Weighted clusters for the spin-1/2 Heisenberg model in a field on the tungsten carbide net, h = 4

Spins 1/2 sit on the infinite tungsten carbide net (trigonal-prismatic sites). Its 3D cell has two sites (A1, A2), and A2(−1,0,0) is A2 shifted by (−1,0,0) cells. Each cell's six bonds are equivalent, with J = 1: A1–A2, A1–A2(−1,0,0), A1–A2(0,1,0), A1–A2(0,0,1), A1–A2(−1,0,1), A1–A2(0,1,1).
H = Σ J Sᵢ·Sⱼ − h Σ Sᶻᵢ counts each bond once, with h = 4 and ħ = 1. Bound the ground-state energy per site, e.

Bounds are rounded outwards (lower ones down, upper ones up), and a tiny safety margin can shift even round values. Unless stated otherwise, gaps and percentages come from the printed numbers.

Let c be the mean of ⟨S·S⟩ over the bonds and m that of ⟨Sᶻ⟩ over the sites. Then e = 3c − 4m. Let each bond take the field (2/3)|J| from each end. One bond splits by its total Sᶻ, with levels −0.75, 0.25, −5/12, 11/12. Term by term, e ≥ −3 × 0.75 = −2.2500.

Any state bounds e from above. These repeat a unit along the given cell vectors, perhaps with commuting or disjoint gates on top, so that interval arithmetic can evaluate them on the infinite lattice.
optimized unit | repeated by | e ≤
two unentangled spins | (1,0,0) (0,1,0) (0,0,1) | −1.4166
two spins with 6 commuting gates exp(−iθSᶻSᶻ), one a bond, in local axes | (1,0,0) (0,1,0) (0,0,1) | −1.4582
one 16-site cluster | (2,1,−1) (1,2,0) (1,0,2) | −1.4414
one 16-site cluster joined by four 4-site gates | (2,2,0) (1,−1,0) (0,1,2) | −1.4547

For Anderson's cluster bound, spread one cell's total couplings, 6 for c and −8 for m, over the matching terms in a cluster, to make an operator W. Averaged over its symmetry copies, ⟨W⟩ = 2e in the ground state, so e ≥ λ/2 for its lowest eigenvalue λ. The weights can be tuned, and other terms added with weights that cancel over equivalent places, since neither changes that average. These are six of 48 clusters tried with tuned weights, each the best trade-off of bound and simplicity in its size range, except V, picked as a weaker contrast:
I, a square with one of its 15 neighbours: A1, A2, A1(1,0,0), A2(0,0,1), A1(0,−1,0)
II, A1 with its six neighbours: A1, A2, A2(−1,0,0), A2(0,1,0), A2(0,0,1), A2(−1,0,1), A2(0,1,1)
III, A1 with its six neighbours and two further sites: A1, A2, A2(−1,0,0), A2(0,1,0), A2(0,0,1), A2(−1,0,1), A2(0,1,1), A1(0,0,1), A1(0,0,−1)
IV, a bond with eight of its ten neighbours and one further site: A1, A2, A1(0,0,−1), A2(−1,0,0), A2(0,1,0), A2(0,0,1), A1(1,0,0), A1(0,−1,0), A1(0,0,1), A2(−1,0,1), A2(0,1,1)
V, a square with five of its 15 neighbours and three further sites: A1, A2, A1(1,0,0), A2(0,0,1), A1(0,−1,0), A2(0,1,0), A2(1,1,0), A2(0,1,1), A2(1,1,1), A1(1,1,0), A1(0,1,0), A1(2,1,0)
VI, A1 with its six neighbours and seven further sites: A1, A2, A2(−1,0,0), A2(0,1,0), A2(0,0,1), A2(−1,0,1), A2(0,1,1), A1(0,0,−1), A1(1,1,0), A1(−1,−1,0), A1(−1,0,0), A1(0,1,0), A1(1,0,0), A1(0,−1,0)

The table has certified lower bounds on e, with the number of free weights in brackets. The gap is from a row's best bound to the best trial state's energy, relative to that energy's magnitude, 1.4582.
cluster | sites | bonds | equal weights | tuned weights | added pair terms | added three-site terms | gap | seconds
I | 5 | 6 | −1.7001 | −1.6501 (1) | none free | none free | 13% | 0.2
II | 7 | 6 | −2.4286 | −1.5595 (1) | none free | none free | 6.9% | 0.8
III | 9 | 12 | −1.7771 | −1.5537 (3) | −1.5455 (7) | −1.5455 (18) | 6.0% | 1
IV | 11 | 16 | −1.7004 | −1.5332 (8) | −1.5205 (32) | −1.5161 (147) | 4.0% | 19
V | 12 | 18 | −1.6222 | −1.5582 (3) | −1.5555 (9) | −1.5500 (30) | 6.3% | 6
VI | 14 | 21 | −1.6459 | −1.5262 (8) | −1.5094 (32) | not run | 3.5% | 30
On VI, tuned weights close 64% of the gap from −1.6459 and added pair terms 9.0%. The 11 sites of IV beat the 12 of V by 0.0339.

Number the sites of IV from 1 to 11. Each row's terms share its weight evenly.
for | terms | equal weight | mean in a ground state of that W | tuned weight
c | 1–2, 1–6 | 0.75 | −0.353 | 1.79
c | 1–4, 1–5, 1–10, 1–11 | 1.5 | −0.218 | 2.37
c | 2–3, 6–9 | 0.75 | −0.221 | 0.5
c | 2–7, 2–8, 6–7, 6–8 | 1.5 | −0.105 | 0.91
c | 3–4, 3–5, 9–10, 9–11 | 1.5 | 0.040 | 0.43
m | 1 | −8/11 | −0.072 | −3.02
m | 2, 6 | −16/11 | 0.178 | −2.16
m | 3, 9 | −16/11 | 0.321 | −0.59
m | 4, 5, 10, 11 | −32/11 | 0.440 | −1.67
m | 7, 8 | −16/11 | 0.407 | −0.56
Equal weights let m be −0.072 on site 1 but 0.440 on the equivalent site 4. Tuning gives these two terms the weights −3.0 and −0.42, and both means become 0.278 in a mixture of the tuned W's lowest states. For total Sᶻ = 1/2, 3/2, 5/2, 7/2, 9/2, W's lowest levels are −2.8304, −2.9823, −3.0663, −3.0661, −2.9555, and no other sector goes below the least of them. With these rounded weights, interval Cholesky factorization proves W ≥ −3.0664, so e ≥ −1.5332.

That optimum still tells apart operators that the lattice makes equivalent. Added terms equalize the sets (a), (b) and (c) in turn, each the best of up to four tried, using eight of the 24 further free weights.
set | added terms | mean just before its turn | weight
(a) | SˣSˣ + SʸSʸ on 1–7, 1–8 | 0.155 | −1.624
(a) | SˣSˣ + SʸSʸ on 2–4, 2–5, 6–10, 6–11 | 0.178 | 0.834
(a) | SˣSˣ + SʸSʸ on 4–5, 10–11 | 0.191 | 0.353
(a) | SˣSˣ + SʸSʸ on 7–8 | 0.196 | 0.437
(b) | Sᶻ₁Sᶻ₇, Sᶻ₁Sᶻ₈ | 0.071 | −0.78
(b) | Sᶻ₂Sᶻ₅, Sᶻ₂Sᶻ₄, Sᶻ₆Sᶻ₁₁, Sᶻ₆Sᶻ₁₀ | 0.077 | 0.369
(b) | Sᶻ₄Sᶻ₅, Sᶻ₁₀Sᶻ₁₁ | 0.078 | 0.111
(b) | Sᶻ₇Sᶻ₈ | 0.078 | 0.3
(c) | SˣSˣ + SʸSʸ on 1–3, 1–9 | 0.157 | −0.266
(c) | SˣSˣ + SʸSʸ on 2–6 | 0.178 | 0.094
(c) | SˣSˣ + SʸSʸ on 4–10, 5–11 | 0.175 | 0.172
The ten earlier weights are now 1.679, 3.33, 0.256, 0.315, 0.42, −4.033, −1.262, −0.478, −1.954, −0.273. With this rounding, W ≥ −3.0452, so e ≥ −1.5226, a gain of 0.0106. With unrounded weights, the three steps bring 70%, 24% and 6% of the gain. The table's −1.5205 comes from a separate certificate, with all 32 free weights tuned to seven decimals.

The best lower bound is the table's entry for VI with added pair terms, whose certificate isn't printed. So −1.5094 ≤ e ≤ −1.4582, which is 0.0416 to 0.0928 below the unentangled state's −1.4166. Diagonalizing 16 sites with periods (2,0,0) (1,2,0) (0,0,2) gives an uncertified −1.4957.
uncertified mean | optimum of cluster VI | best trial state | difference × coefficient in e
c | −0.1248 | −0.0852 | 0.1188
m | 0.2838 | 0.3007 | −0.0676
The last column adds up to 0.0512, which is cluster VI's gap.

Retuning cluster IV, without added terms, at other values of h gives these bounds, beside its uncertified means:
h | e ≥ | c | m
1 | −1.0316 | −0.32 | 0.06
2 | −1.1312 | −0.29 | 0.14
3 | −1.2969 | −0.22 | 0.21
5 | −1.8484 | −0.03 | 0.35
6 | −2.2501 | 0.15 | 0.45
8 | −3.2501 | 0.25 | 0.50
Used as a trial state at another h, the original ground state has energy e + (−m)(h − 4), which can't be below that row's bound. Since e ≤ −1.4582, h = 5 gives m ≤ (−1.8484 + 1.4582)/(−1) ≤ 0.391 and h = 2 gives m ≥ (−1.1312 + 1.4582)/2 ≥ 0.163.